Random isotopes in a harmonic ladder with unequal legs: the zero-point energy

Atoms of mass 1 on the infinite ladder with unequal legs (one leg of A sites and one of B sites) have one displacement x each. An A site (1/2 of all) has 2 AA bonds and 1 rung bond, and a B site has 2 BB bonds and 1 rung bond. A bond costs ½K(x_i − x_j)², with K = 1 (AA), 2 (BB) and 1 (rung), and each site has a tether 2x². Independently, with probability 1/2, each B atom has its mass multiplied by 1/2.
Bound the quantum ground-state energy per atom, e, with ħ = 1.

Bounds and ranges, including those in percent, are rounded outwards (lower ends down, upper ends up). Gaps and other percentages come from the printed bounds.

Let ξ = 1 or 2 be the factor on a B atom's inverse mass, so that ξ_k = ⟨ξᵏ⟩ = 3/2, 5/2, 9/2, 17/2. With D the force-constant matrix in mass-weighted coordinates, e = ½ tr √D per atom. This is 1.395035 to 1.395036 if every ξ = 1, and 1.701137 to 1.701138 if every ξ = 2. It is jointly concave in the ξ's and, as a trace norm, jointly convex in their square roots. By Jensen's inequality, the uniform crystal with ξ = 3/2 gives e ≤ 1.5611, and that with ξ = 1.457 ≤ ⟨√ξ⟩² gives e ≥ 1.5480. With Φ the force constants, D has the spectrum of D′ = √Φ M⁻¹ √Φ, which is linear in the ξ's. Raising one ξ lowers D′^(−1/2), and with it the slope of e in any other, so e is also concave in the probability. Two pure domains thus give e ≥ 1/2 × 1.395035 + 1/2 × 1.701137 ≥ 1.5480.

At most μ₀ = 1 mode per atom can have ω > 0. The moments μ_k = tr Dᵏ per atom are sums over closed walks on the atoms. Staying has the weight 7/m on A and 9/m on B, and stepping along a bond −K/m. Using one B atom j times brings a factor ξ_j:
μ₁ = 7/2 + (9/2)ξ₁ = 41/4
μ₂ = 51/2 + ξ₁ + (81/2)ξ₂ + 4ξ₁² = 549/4
μ₃ = 385/2 + (21/2)ξ₁ + (27/2)ξ₂ + (729/2)ξ₃ + 108ξ₁ξ₂ = 9149/4
μ₄ = 2995/2 + 102ξ₁ + 127ξ₂ + 8ξ₁² + 162ξ₃ + 16ξ₁ξ₂ + (6561/2)ξ₄ + 1296ξ₁ξ₃ + 664ξ₂² + 32ξ₁²ξ₂ = 174949/4

Now 2e sums ω over the modes, and μ_k sums ω²ᵏ. By Hölder's inequality, e ≤ ½√(μ₀μ₁) ≤ 1.6008 and e ≥ ½√(μ₁³/μ₂) ≥ 1.4005. Polynomials that are nonnegative for ω ≥ 0 and have no odd power beyond ω, summed over the modes, do better:
(ω − 3)²(ω − 4)²(ω² + 14ω + 61) = ω⁶ − 62ω⁴ + 2245ω² − 8232ω + 8784 ≥ 0, so 16464e ≤ 8784μ₀ + 2245μ₁ − 62μ₂ + μ₃, or e ≤ 1.5533.
ω(ω − 3)²(ω − 5)²(79ω³ + 1264ω² + 7201ω + 15360) = 79ω⁸ − 5597ω⁶ + 145549ω⁴ − 2066175ω² + 3456000ω ≥ 0, so 6912000e ≥ 2066175μ₁ − 145549μ₂ + 5597μ₃ − 79μ₄, or e ≥ 1.5260.

Such polynomials with n double roots need the moments up to μ_2n, and the best roots are Gauss nodes. The moments are exact, from an expansion in the fluctuations of ξ with the listed number of terms.
n | μ_2n/μ_(2n−1) | terms | e ≥ | e ≤ | gap/upper bound | seconds from n − 1 to n
2 | 19.1 | 198 | 1.5330 | 1.5510 | 1.2% | 0.003
3 | 21.5 | 585 | 1.5453 | 1.5487 | 0.22% | 0.004
4 | 22.5 | 1518 | 1.54779 | 1.54831 | 0.034% | 0.007
5 | 23.0 | 3618 | 1.548192 | 1.548270 | 0.0050% | 0.01
6 | 23.4 | 8218 | 1.548252 | 1.548266 | 0.00090% | 0.02
7 | 23.7 | 17988 | 1.548263 | 1.548266 | 0.00019% | 0.04
In all, 1.548263 ≤ e ≤ 1.548266.

The random mixture lies 0.011% to 0.012% above two pure domains, so zero-point motion strictly favours demixing. At other probabilities, with n = 13:
probability | μ₁ | μ₂ | e ≥ | e ≤ | excess over domains
0.1 | 8.45 | 84.09 | 1.425709 | 1.425710 | 0.004% to 0.005%
0.25 | 9.125 | 103.875 | 1.471694 | 1.471695 | 0.009% to 0.010%
0.75 | 11.375 | 171.125 | 1.624746 | 1.624747 | 0.008% to 0.009%
0.9 | 12.05 | 191.69 | 1.670591 | 1.670592 | 0.003% to 0.004%